Sturmian bounds for HeH₂³⁺ as a bent triatomic

Nuclei 1–3, of charges 2, 1, 1, are fixed in the xy plane with R₁₂ = 1.5, R₂₃ = 1.5 and an angle of 150° at 2, which the x axis bisects. An electron in ℝ³, at distances r₁, r₂, r₃ from them, has H = −½Δ − 2/r₁ − 1/r₂ − 1/r₃ in atomic units. We enclose its ground energy E.

Bounds are rounded outwards (lower ones down, upper ones up), and the ratios Mv/v up for E's lower bound and down for its upper one. Gaps and percentages of −E come from the printed bounds.

The point group is Cs, and no two sites are equivalent. The table gives the distances Rᵢⱼ, the potential of the other charges Zⱼ, and ⟨H⟩ (rounded up) in each nucleus's own 1s orbital. Distances, overlaps and matrices are shown rounded, but used unrounded.
site | to 1 | to 2 | to 3 | Σ Zⱼ/Rᵢⱼ | 1s energy
1 | 0 | 1.5 | 2.90 | 1.01 | −3.00
2 | 1.5 | 0 | 1.5 | 2.00 | −2.25
3 | 2.90 | 1.5 | 0 | 1.36 | −1.76
Site 1 gives E ≤ −3.00, and merging all 4 units of charge gives E ≥ −8.

In the inner product of −½Δ + k²/2, k/rᵢ = Σₙ Pᵢₙ/n, where Pᵢₙ projects on the n² Sturmians of shell n about site i (hydrogen orbitals, all with exponent k). So H ≥ −k²/2 exactly when K = Σ ZᵢPᵢₙ/n is at most k (Birman–Schwinger). Past shell N, replacing 1/n by 1/(N+1) raises K and gives a lower bound on E, while replacing it by 0 gives an upper bound. As Σₙ Pᵢₙ = 1, either leaves a finite matrix.

For N = 1, K ≤ 2 + ½Σ ZᵢPᵢ₁, and that sum's nonzero eigenvalues are those of Mᵢⱼ = S(Rᵢⱼ)Zⱼ, with the overlap S(R) = (1+kR)e^(−kR). For a positive v, the top one lies between the least and greatest (Mv)ᵢ/vᵢ (Collatz–Wielandt). At k = 3.05, S(1.5) = 0.057 and S(2.90) = 0.0014. Here are M and a v:
M | 1 | 2 | 3 | v | Mv/v
1 | 2 | 0.057 | 0.001 | 1 | 2.059
2 | 0.115 | 1 | 0.057 | 1 | 1.173
3 | 0.003 | 0.057 | 1 | 1 | 1.061
So K ≤ 2 + 2.059/2 ≤ 3.05, and E ≥ −4.65125.
For the upper bound, K ≥ Σ ZᵢPᵢ₁. At k = 2.05, S(1.5) = 0.188 and S(2.90) = 0.018. Here are M and a v:
M | 1 | 2 | 3 | v | Mv/v
1 | 2 | 0.188 | 0.018 | 3 | 2.062
2 | 0.376 | 1 | 0.188 | 1 | 2.129
3 | 0.037 | 0.188 | 1 | 0 | –
So K reaches 2.062 ≥ 2.05, and E ≤ −2.10125.

More shells, with k tuned, give these bounds in interval arithmetic. Only functions invariant under Cs are needed, as the ground state is positive.
N | functions | tail 4/(N+1) | lower | upper | gap/(−E) | time
1 | 3 | 2 | −4.52 | −2.13 | 78% | 20 ms
2 | 12 | 4/3 | −3.64 | −2.44 | 39% | 20 ms
3 | 30 | 1 | −3.33 | −2.71 | 20% | 20 ms
4 | 60 | 4/5 | −3.21 | −2.85 | 12% | 30 ms
6 | 168 | 4/7 | −3.12 | −2.98 | 4.6% | 70 ms
8 | 360 | 4/9 | −3.094 | −3.028 | 2.2% | 0.2 s
12 | 1092 | 4/13 | −3.078 | −3.053 | 0.82% | 2.4 s
14 | 1680 | 4/15 | −3.075 | −3.058 | 0.56% | 4.2 s
From N = 8 to 14 the gap falls like N^−2.4. The upper bound passes site 1's −3.00 by N = 8. An uncertified Ritz calculation in 174 Gaussians gives −3.068.

A cut only misprices the weight beyond it. Here, uncertified, are the N = 14 trial state's weights ⟨Pᵢₙ⟩ in percent, the Gaussians' ⟨1/rᵢ⟩ = −∂E/∂Zᵢ, and the same derivative of the N = 2 lower bound.
site | n=1 | 2 | 3 | 4 | 5 | 6 | 7 | n>7 | ⟨1/rᵢ⟩ | at N=2
1 | 89.5 | 7.8 | 1.8 | 0.5 | 0.2 | 0.1 | <0.1 | 0.1 | 1.89 | 2.53
2 | 11.7 | 24.7 | 30.1 | 12.5 | 6.5 | 3.5 | 2.5 | 8.5 | 0.794 | 0.960
3 | 0.4 | 2.3 | 9.4 | 19.9 | 21.5 | 12.3 | 7.5 | 26.7 | 0.383 | 0.853
So ⟨−½Δ⟩ ≈ −3.068 + 2×1.89 + 0.794 + 0.383 ≈ 1.9. Cutting only some sites from 8 shells to 2 drops the lower bound from −3.094 to −3.432 for {3} (11% of −E), −3.228 for {2} (4.4%) and −3.099 for {1} (0.16%).

Multiplying every length by t, at N = 8, with the nuclear repulsion U ≥ 2.690/t:
t | E | gap/(−E) | E + U at least
0.25 | [−5.4953, −5.4878] | 0.14% | 5.26
0.5 | [−4.149, −4.131] | 0.44% | 1.23
0.75 | [−3.469, −3.432] | 1.1% | 0.117
1 | [−3.094, −3.028] | 2.2% | −0.404
1.25 | [−2.88, −2.77] | 4.0% | −0.728
1.5 | [−2.75, −2.60] | 5.8% | −0.957
2 | [−2.61, −2.37] | 10% | −1.27
E rises with t (Lieb–Simon), so each row's lower bound holds out to the next, starting from −8 at t = 0. That keeps E + U above He⁺'s −2 for all t ≤ 2.